Certified correlations of a spin-(½, ½, 1) Heisenberg strip with three sites, one triangle and six squares per cell

Each cell n ∈ ℤ has spins aₙ, bₙ and cₙ of lengths ½, ½ and 1 (ħ = 1), and

H = Σₙ [aₙ·bₙ + aₙ·cₙ + aₙ·aₙ₊₁ + bₙ·cₙ + bₙ·cₙ₊₁ + cₙ·bₙ₊₁ + cₙ·aₙ₊₂].

Bound the mean of O = bₙ·cₙ₊₁, averaged over n, in every ground state, and then other correlations.

Bounds, including those on probabilities, are rounded outwards (lower ones down, upper ones up). Widths and probabilities come from the printed bounds.

The spectrum of O runs from −1 to 0.5. A matrix-product state of bond dimension χ = 48 has energy at most U = −3.0098 per cell. A ground state of H is a trial state for H + tΣₙO, so if that operator's energy is at least L(t), then t⟨O⟩ ≥ L(t) − U.

For t = −1, that operator is the sum of the translates of

K = 0.1 a₂·b₂ + 0.9 a₃·b₃ + 0.3 a₂·c₂ + 0.7 a₃·c₃ + a₂·a₃ + 0.6 b₂·c₂ + 0.4 b₃·c₃ + 0.7 c₁·b₂ + 0.3 c₂·b₃ + c₁·a₃.

The lowest sectors of K begin at −2.566 for total spin 0, −2.810 for 1 and −2.801 for 2. So ⟨O⟩ ≤ (−2.810 + 3.0098)/(−1) ≤ −0.199.

Averaged over translations, any state's density matrix on the consecutive sites b₁, c₁, a₂, b₂, c₂, a₃, b₃, c₃, a₄ (written b₁…a₄) has equal marginals on its first and last six spins. Minimizing the energy over all such matrices, at round values of t picked with hindsight from the optimization below, gives:

t | L(t) | ⟨O⟩
−2 | −2.589 | ≤ −0.210
−1 | −2.664 | ≤ −0.345
−0.5 | −2.895 | ≤ −0.229
1 | −3.993 | ≥ −0.984
2 | −4.887 | ≥ −0.939
5 | −7.769 | ≥ −0.952

With t optimized for each side, and shown rounded, the interval closes as follows. Each row rests on separate certificates, which are not printed. At infinite t, H drops out, which leaves a bound on O alone, such as an end of its spectrum. Widths are fractions of the operator's spectral range.

best cluster tried of each length, by L(0) | L(0) | best t (lower, upper) | ⟨O⟩ | width | time
b₁…a₃ | −4.123 | ∞, −1.425 | −1 to −0.048 | 63% | 0.2 s
c₁…c₃ | −3.310 | 4.0, −1.197 | −0.966 to −0.262 | 47% | 0.2 s
c₁…a₄ | −3.236 | 3.1, −1.175 | −0.954 to −0.327 | 42% | 0.4 s
b₁…a₄ | −3.214 | 2.3, −1.057 | −0.938 to −0.346 | 39% | 2 s

Without any U, b₁…a₄ allows −1 to 0.5; with U = −2.267 (χ = 1), −1 to 0.152; with U = −2.537 (χ = 2), −1 to −0.003; with U = −2.829 (χ = 4), −0.987 to −0.199; with U = −2.955 (χ = 8), −0.959 to −0.298.

The same method bounds other means. The last two columns, from the density matrix that gives L(0) and from the trial state, are uncertified.

operator | spectral range | proved on b₁…a₄ | width | at L(0) | trial state
aₙ·bₙ | 1 | −0.274 to 0.224 | 50% | 0.002 | −0.019
aₙ·cₙ | 1.5 | −0.927 to −0.283 | 43% | −0.647 | −0.566
aₙ·aₙ₊₁ | 1 | −0.412 to 0.183 | 60% | −0.182 | −0.202
bₙ·cₙ | 1.5 | −0.795 to 0.309 | 74% | −0.348 | −0.340
bₙ·cₙ₊₁ | 1.5 | −0.938 to −0.346 | 39% | −0.696 | −0.649
cₙ·bₙ₊₁ | 1.5 | −0.938 to −0.345 | 40% | −0.693 | −0.647
cₙ·aₙ₊₂ | 1.5 | −0.937 to −0.300 | 42% | −0.649 | −0.588
cₙ·aₙ₊₁ | 1.5 | −0.447 to 0.436 | 59% | 0.060 | 0.090
bₙ·aₙ₊₁ | 1 | 0.037 to 0.25 | 21% | 0.195 | 0.184

These averages over n have consequences, such as the following. The spins aₙ and cₙ add up to ½ with mean probability 52.2 to 95.2%. The spins bₙ and cₙ add up to ½ with mean probability 12.7 to 86.4%. The spins bₙ and cₙ₊₁ add up to ½ with mean probability 56.4 to 95.9%. The spins cₙ and bₙ₊₁ add up to ½ with mean probability 56.3 to 95.9%. The signs of ⟨aₙ·bₙ⟩, ⟨aₙ·aₙ₊₁⟩, ⟨bₙ·cₙ⟩ and ⟨cₙ·aₙ₊₁⟩ stay open.